Local energies for the spin-1 XXZ model on a triangle with a tail

The bonds ⟨ij⟩ are 1–2, 1–3, 2–3, 3–4. H = Σ J [Δ SᵢᶻSⱼᶻ − SᵢˣSⱼˣ − SᵢʸSⱼʸ], in the sector whose total Sᶻ is N below its maximum. Enclose the lowest eigenvalue E₀ for
  (a) N = 2; J = 2; Δ = 1
  (b) N = 2; J = 2; Δ = 0
  (c) N = 2; J = 2; Δ = −1/2

Bounds are rounded outwards (lower ones down, upper ones up). Percentages come from the rounded numbers as printed.

(a) Label each site by its number m of steps down from Sᶻ = 1, and write each coefficient as ψ times the root of the product of the binomial coefficients C(2, m). No off-diagonal element is positive, so by Perron–Frobenius some ground state is nonnegative and has every symmetry. Up to the site permutation (1 2), the amplitudes (with their weights) are ψ₁ on 2000 (2), ψ₂ on 1100 (4), ψ₃ on 1010 (8), ψ₄ on 1001 (8), ψ₅ on 0020 (1), ψ₆ on 0011 (4), ψ₇ on 0002 (1). The weight w counts the configurations that share an amplitude, times that product. H is symmetric for the squared norm Σ wψ², and ⟨H⟩ = Σ wψ(Hψ)/Σ wψ². On the amplitudes, H acts as
  (Hψ)₁ = −4ψ₂ − 4ψ₃
  (Hψ)₂ = −2ψ₁ + 2ψ₂ − 4ψ₃
  (Hψ)₃ = −ψ₁ − 2ψ₂ − 2ψ₃ − 2ψ₄ − ψ₅
  (Hψ)₄ = −2ψ₃ − 2ψ₆
  (Hψ)₅ = −8ψ₃ − 4ψ₅ − 4ψ₆
  (Hψ)₆ = −4ψ₄ − ψ₅ + 2ψ₆ − ψ₇
  (Hψ)₇ = −4ψ₆ + 4ψ₇
The row sums are −8, −4, −8, −4, −16, −4, 0, so E₀ ≥ −16 (Gershgorin).

For any positive ψ, the lowest level is a weighted average of the entry-by-entry ratios Hψ/ψ, as the overlap of ψ with that nonnegative ground state shows. So the least ratio is a lower bound (Barta), while ⟨H⟩ is an upper bound. ψ = (2, 2, 2, 1, 5, 1, 1) gives Hψ = (−16, −8, −17, −6, −40, −8, 0), with ratios −8, −4, −8.5, −6, −8, −8, 0. The least gives E₀ ≥ −17/2 = −8.5, and ⟨H⟩ = (−64 − 64 − 272 − 48 − 200 − 32)/(8 + 16 + 32 + 8 + 25 + 4 + 1) = −340/47 ≤ −7.2340.

ψ = (4, 3, 4, 2, 10, 2, 1) gives Hψ = (−28, −18, −32, −12, −80, −15, −4), with ratios −7, −6, −8, −6, −8, −7.5, −4. The least gives E₀ ≥ −8, and ⟨H⟩ = (−224 − 216 − 1024 − 192 − 800 − 120 − 4)/(32 + 36 + 128 + 32 + 100 + 16 + 1) = −172/23 ≤ −7.4782.

ψ = (20, 14, 23, 9, 63, 11, 4) gives Hψ = (−148, −104, −175, −68, −480, −81, −28), with ratios of about −7.4, −7.43, −7.61, −7.56, −7.62, −7.36, −7. The least gives E₀ ≥ −160/21 ≥ −7.6191, and ⟨H⟩ = (−5920 − 5824 − 32200 − 4896 − 30240 − 3564 − 112)/(800 + 784 + 4232 + 648 + 3969 + 484 + 16) ≤ −7.5693.

Hence −7.6191 ≤ E₀ ≤ −7.5693, a gap of 1.4% of the trial energy's depth below the best unsymmetrized configuration (at −4). Numerically (uncertified) E₀ ≈ −7.5704, so the lower bound has 98% of the slack.

(b) Now
  (Hψ)₁ = −4ψ₂ − 4ψ₃
  (Hψ)₂ = −2ψ₁ − 4ψ₃
  (Hψ)₃ = −ψ₁ − 2ψ₂ − 2ψ₃ − 2ψ₄ − ψ₅
  (Hψ)₄ = −2ψ₃ − 2ψ₄ − 2ψ₆
  (Hψ)₅ = −8ψ₃ − 4ψ₆
  (Hψ)₆ = −4ψ₄ − ψ₅ − ψ₇
  (Hψ)₇ = −4ψ₆
The row sums are −8, −6, −8, −6, −12, −6, −4, so E₀ ≥ −12.

ψ = (2, 2, 2, 1, 3, 1, 1) gives Hψ = (−16, −12, −15, −8, −20, −8, −4), with ratios of about −8, −6, −7.5, −8, −6.67, −8, −4. The least gives E₀ ≥ −8, and ⟨H⟩ = (−64 − 96 − 240 − 64 − 60 − 32 − 4)/(8 + 16 + 32 + 8 + 9 + 4 + 1) = −280/39 ≤ −7.1794.

ψ = (11, 9, 11, 7, 16, 7, 4) gives Hψ = (−80, −66, −81, −50, −116, −48, −28), with ratios of about −7.27, −7.33, −7.36, −7.14, −7.25, −6.86, −7. The least gives E₀ ≥ −81/11 ≥ −7.3637, and ⟨H⟩ = (−1760 − 2376 − 7128 − 2800 − 1856 − 1344 − 112)/(242 + 324 + 968 + 392 + 256 + 196 + 16) = −2896/399 ≤ −7.2581.

ψ = (65, 53, 64, 38, 90, 36, 20) gives Hψ = (−468, −386, −465, −276, −656, −262, −144), with ratios of about −7.2, −7.28, −7.27, −7.26, −7.29, −7.28, −7.2. The least gives E₀ ≥ −328/45 ≥ −7.2889, and ⟨H⟩ = (−60840 − 81832 − 238080 − 83904 − 59040 − 37728 − 2880)/(8450 + 11236 + 32768 + 11552 + 8100 + 5184 + 400) ≤ −7.2635.

Hence −7.2889 ≤ E₀ ≤ −7.2635, a gap of 0.35% of the trial energy's depth below the best unsymmetrized configuration (at 0). Numerically E₀ ≈ −7.2636, so the lower bound has over 99% of the slack.

(c) Now
  (Hψ)₁ = −4ψ₂ − 4ψ₃
  (Hψ)₂ = −2ψ₁ − ψ₂ − 4ψ₃
  (Hψ)₃ = −ψ₁ − 2ψ₂ − 2ψ₃ − 2ψ₄ − ψ₅
  (Hψ)₄ = −2ψ₃ − 3ψ₄ − 2ψ₆
  (Hψ)₅ = −8ψ₃ + 2ψ₅ − 4ψ₆
  (Hψ)₆ = −4ψ₄ − ψ₅ − ψ₆ − ψ₇
  (Hψ)₇ = −4ψ₆ − 2ψ₇
The row sums are −8, −7, −8, −7, −10, −7, −6, so E₀ ≥ −10.

ψ = (3, 3, 3, 2, 4, 2, 2) gives Hψ = (−24, −21, −23, −16, −24, −16, −12), with ratios of about −8, −7, −7.67, −8, −6, −8, −6. The least gives E₀ ≥ −8, and ⟨H⟩ = (−144 − 252 − 552 − 256 − 96 − 128 − 24)/(18 + 36 + 72 + 32 + 16 + 16 + 4) = −726/97 ≤ −7.4845.

ψ = (11, 10, 11, 9, 13, 9, 7) gives Hψ = (−84, −76, −84, −67, −98, −65, −50), with ratios of about −7.64, −7.6, −7.64, −7.44, −7.54, −7.22, −7.14. The least gives E₀ ≥ −84/11 ≥ −7.6364, and ⟨H⟩ = (−1848 − 3040 − 7392 − 4824 − 1274 − 2340 − 350)/(242 + 400 + 968 + 648 + 169 + 324 + 49) = −5267/700 ≤ −7.5242.

ψ = (73, 66, 71, 54, 81, 51, 37) gives Hψ = (−548, −496, −536, −406, −610, −385, −278), with ratios of about −7.51, −7.52, −7.55, −7.52, −7.53, −7.55, −7.51. The least gives E₀ ≥ −536/71 ≥ −7.5493, and ⟨H⟩ = (−80008 − 130944 − 304448 − 175392 − 49410 − 78540 − 10286)/(10658 + 17424 + 40328 + 23328 + 6561 + 10404 + 1369) ≤ −7.5316.

Hence −7.5493 ≤ E₀ ≤ −7.5316, a gap of 0.32% of the trial energy's depth below the best unsymmetrized configuration (at −2). Numerically E₀ ≈ −7.5317, so the lower bound has over 99% of the slack.